A parabolic quantum dot with Dresselhaus coupling in a magnetic field

An electron in the continuum plane has H = ½π² + 18r² + 1.25(σ_xπ_x − σ_yπ_y) + σ_z, with π = p + 1.75(−y, x) for a field B = 3.5, Pauli matrices σ and ħ = m = e = 1. Enclose E, the lowest level with J = L_z − σ_z/2 = −1/2.

Bounds, including intermediate ones, are rounded outwards (lower ones down, upper ones up). Relative gaps and percentages come from the printed numbers.

The Fock–Darwin frequencies are Ω = √(36 + 3.0625) = 6.25 and Ω ± B/2 = 8 and 4.5. With n₊ and n₋ circular quanta, L_z = n₊ − n₋ and the energy is 6.25 + 8n₊ + 4.5n₋ + σ_z. The coupling raises n₊ while turning ↓ to ↑, with the squared element (1.25·8)²(n₊ + 1)/6.25 = 16(n₊ + 1), and raises n₋ while turning ↑ to ↓, with 5.0625(n₋ + 1). The sector is a chain with energies aᵢ and bonds bᵢ from i to i + 1:
i | n₊, n₋, spin | aᵢ | bᵢ²
0 | 0, 0, ↑ | 7.25 | 5.0625
1 | 0, 1, ↓ | 9.75 | 16
2 | 1, 1, ↑ | 19.75 | 81/8
3 | 1, 2, ↓ | 22.25 | 32
4 | 2, 2, ↑ | 32.25 | 15.1875
5 | 2, 3, ↓ | 34.75 | 48
6 | 3, 3, ↑ | 44.75 | 20.25
7 | 3, 4, ↓ | 47.25 | 64

Read as a gauge field, the coupling costs 1.5625, and the diamagnetic inequality gives H ≥ 6 − 1.5625 − 1 = 3.4375. Completing a square on each mode instead leaves 6.25 − 1 − 2 for ↓ and 6.25 + 1 − 1.125 for ↑, so H ≥ 3.25.

Cutting the chain gives upper bounds. For lower bounds, Cauchy–Schwarz trades each bond b of the tail for shifts −w and −b²/w of its two sites. If the tail then stays above ε, there are at most as many levels below ε as negative pivots dᵢ = aᵢ − ε − bᵢ²/dᵢ₊₁.

Keep 3 sites, with w alternating between 0.66 and 1.3 from b₂ on. Site 3 becomes 22.25 − 1.3 − (81/8)/0.66 ≥ 5.609, and site 4 becomes 32.25 − 0.66 − 32/1.3 ≥ 6.974. Every two sites these rise by 4.8 and 0.19. At ε = 5.564:
  d₂ = 14.186 − 0.66 ≈ 13.526
  d₁ = 4.186 − 16/13.526 ≈ 3.00309
  d₀ = 1.686 − 5.0625/3.00309 ≈ 0.00024
With no negative pivots, E ≥ 5.564. The plain cut at ε = 5.584 has
  d₂ = 14.166
  d₁ = 4.166 − 16/14.166 ≈ 3.0365
  d₀ = 1.666 − 5.0625/3.0365 ≈ −0.0012
With one negative pivot, E ≤ 5.584.

Keep 6 sites, with w alternating between 1.3 and 0.51 from b₅ on. Site 6 becomes 44.75 − 0.51 − 48/1.3 ≥ 7.3169230, and site 7 becomes 47.25 − 1.3 − 20.25/0.51 ≥ 6.2441176. Every two sites these rise by 0.19 and 2.6. At ε = 5.5643047:
  d₅ = 29.1856953 − 1.3 ≈ 27.8857
  d₄ = 26.6856953 − 15.1875/27.8857 ≈ 26.141061
  d₃ = 16.6856953 − 32/26.141061 ≈ 15.4615675
  d₂ = 14.1856953 − (81/8)/15.4615675 ≈ 13.53084578
  d₁ = 4.1856953 − 16/13.53084578 ≈ 3.003211939
  d₀ = 1.6856953 − 5.0625/3.003211939 ≈ 0.000000083
With no negative pivots, E ≥ 5.5643047. The plain cut at ε = 5.5643063 has
  d₅ = 29.1856937
  d₄ = 26.6856937 − 15.1875/29.1857 ≈ 26.165319
  d₃ = 16.6856937 − 32/26.165319 ≈ 15.4627008
  d₂ = 14.1856937 − (81/8)/15.4627008 ≈ 13.53089218
  d₁ = 4.1856937 − 16/13.53089218 ≈ 3.00321439
  d₀ = 1.6856937 − 5.0625/3.00321439 ≈ −0.00000014
With one negative pivot, E ≤ 5.5643063.

In exact arithmetic, with gaps relative to the oscillator energy 6.25:
sites | first w | lower | upper | relative gap | seconds
1 | 1.8 | 5.4 | 7.3 | 0.30 | 0.03
2 | 1.3 | 5.52 | 5.93 | 0.066 | 0.04
3 | 0.66 | 5.564 | 5.584 | 0.0032 | 0.04
4 | 1.3 | 5.5642 | 5.5658 | 2.6e-4 | 0.04
5 | 0.55 | 5.564304 | 5.564337 | 5.3e-6 | 0.04
6 | 1.3 | 5.5643047 | 5.5643063 | 2.6e-7 | 0.04
8 | 1.3 | 5.56430482128 | 5.56430482188 | 9.6e-11 | 0.04

The eigenstate's weights on sites 0 to 5 are about 0.6201, 0.3481, 0.0304, 0.0013, 6.0e-5 and 1.2e-6 (uncertified). They give ⟨σ_z⟩ ≈ 0.301. Second-order perturbation theory from site 0 gives 7.25 − 5.0625/2.5 ≈ 5.225, which is below the best lower bound by 5.4% of 6.25.

The lowest level at six values of J:
J | without the coupling | lower | upper
3/2 | 13.25 | 10.63388 | 10.63389
1/2 | 5.25 | 3.80155 | 3.80156
−1/2 | 7.25 | 5.56430 | 5.56431
−3/2 | 11.75 | 9.17961 | 9.17962
−5/2 | 16.25 | 12.99139 | 12.99140
−7/2 | 20.75 | 16.90730 | 16.90731
Of these, J = 1/2 is the lowest. Any other J has n₊ ≥ 2 or n₋ ≥ 4, so its quanta carry at least 16. Completing squares with a share 0.35 of that energy absorbs the coupling, and leaves at least 6.25 + 0.65·16 + min(−1 − 2/0.35, 1 − 1.125/0.35) ≥ 9.935, so J = 1/2 is the ground state.